Dicke model of 20 + 20 + 2 qubits

Qubits with Pauli matrices X, Y, Z form groups of N = 20, 20 and 2, and Σₛ sums over group s. They couple to an untruncated mode through q = a + a† and yₛ = ΣₛXᵢ/√Nₛ. In units of a's quantum,
H = a†a + 0.75Σ₁Zᵢ + Σ₂Zᵢ + 2Σ₃Zᵢ + 0.2qy₁ + 0.5qy₂ + 0.6qy₃.
Enclose the ground energy E over all spin sectors, and ⟨q²⟩.

Bounds and percentage ranges are rounded outwards (lower ends down, upper ends up), and product states' energies are rounded up. Gaps and percentage errors come from the printed numbers.

With |A|² = A†A, a†a = |a − a†|²/4 + q²/4 − 1/2, so the commuting coordinates x = (q, y₁, y₂, y₃) have the potential xᵀKx/4, with K = [1, 0.4, 1, 1.2; 0.4, 0, 0, 0; 1, 0, 0, 0; 1.2, 0, 0, 0]. The qubits' splittings are Δ = 1.5, 2, 4. If each group were an oscillator (Holstein–Primakoff), the squared frequencies would be the eigenvalues of diag(1, 1.5, 2, 4)(K + diag(0, 1.5, 2, 4)), so z⁴ − 23.25z³ + 123.25z² − 175.7z + 4.8 = 0 and z ≈ 0.0279, 2.33, 4.51, 16.4. The unrounded roots estimate E as (Σ√z − 8.5)/2 − 39 ≈ −39.3175. A product state with ⟨X⟩ = 0, 0, 0, and each mode in its best Gaussian state, gives E ≤ −39.000. Ritz's method on 1911 permutation-symmetric states about it gives E ≤ −39.281, a gain of C ≈ 0.281.

From below, subtract |A|²/4 for one operator A on each mode and each qubit, as if the ground state were a Gaussian in x.
For a: A = (a − a†) + 0.584q + 0.209y₁ + 0.416y₂ + 0.282y₃. Its commutator leaves (0.584 − 1)/2 = −0.208.
For a qubit of group 1: A = −icY + 1.229(X − y₁/√20) + (0.255q + 1.209y₁ − 0.031y₂ − 0.014y₃)/√20. Its own X has the weight 1.229 + (1.209 − 1.229)/20 = 1.228, so c = 1.5/1.228 ≈ 1.2215 makes the commutator supply 0.75Z. In the sum over the group, Σ(X − y/√N)² = N − y² and its cross terms cancel, so the group costs 20(c² + 1.229²)/4 ≤ 15.013.
For a qubit of group 2: A = −icY + 1.43(X − y₂/√20) + (0.574q − 0.036y₁ + 1.366y₂ − 0.028y₃)/√20. Its own X has the weight 1.43 + (1.366 − 1.43)/20 = 1.4268, so c = 2/1.4268 ≈ 1.4017, and the cost is 20(c² + 1.43²)/4 ≤ 20.049.
For a qubit of group 3: A = −icY + 2.075(X − y₃/√2) + (0.513q − 0.021y₁ − 0.038y₂ + 2.054y₃)/√2. Its own X has the weight 2.075 + (2.054 − 2.075)/2 = 2.0645, so c = 4/2.0645 ≈ 1.9375, and the cost is 2(c² + 2.075²)/4 ≤ 4.03.
Let W's rows be the linear forms in x that end each A. What is left of K is
K + diag(0, 1.229², 1.43², 2.075²) − WᵀW = [0.001274, 0.001086, 0.000371, 0.001252; 0.001086, 0.003342, −0.001087, 0.000114; 0.000371, −0.001087, 0.003483, −0.001446; 0.001252, 0.000114, −0.001446, 0.006205].
That is positive semidefinite, with the nonzero pivots 0.0013, 0.0024, 0.0026, 0.0024, so E ≥ −0.208 − 15.013 − 20.049 − 4.03 = −39.3.

With more digits, and with parts of W left out:
restriction | lower bound | gap/C | time
no x in the mode's A (adiabatic) | −39.501 | 0.78 | 20 ms
W diagonal | −41.729 | 8.7 | 20 ms
no q in the qubits' A | −39.895 | 2.2 | 20 ms
no y in the mode's A | −39.384 | 0.37 | 20 ms
no restriction | −39.296 | 0.053 | 20 ms
The oscillator estimate is too low by 7.6% to 13% of C.

Re-optimized squares give H + 0.05q² ≥ −39.173 and H − 0.01q² ≥ −39.336. Subtracting E ≤ −39.281 and dividing shows 2.16 ≤ ⟨q²⟩ ≤ 5.5 in the ground state, where a's vacuum has 1.

With one thing changed, and C taken afresh in each row:
change | product state's ⟨X⟩ | its energy | oscillator estimate | E | gap/C
mode–qubit couplings × 0.25 | 0, 0, 0 | −39.0000000 | −39.0109074 | [−39.0109035, −39.0108985] | 4.6e-4
× 0.5 | 0, 0, 0 | −39.000000 | −39.046375 | [−39.046283, −39.046195] | 0.0019
× 0.75 | 0, 0, 0 | −39.00000 | −39.11889 | [−39.11811, −39.11731] | 0.0068
× 1.5 | 0.666, 0.858, 0.954 | −47.517 | unstable | [−47.823, −47.575] | 4.3
× 2 | 0.874, 0.959, 0.988 | −70.259 | unstable | [−70.483, −70.281] | 9.2
each N × 4 | 0, 0, 0 | −156.0000 | −156.3175 | [−156.3101, −156.3020] | 0.027
each N × 20 | 0, 0, 0 | −780.0000 | −780.3175 | [−780.3158, −780.3120] | 0.012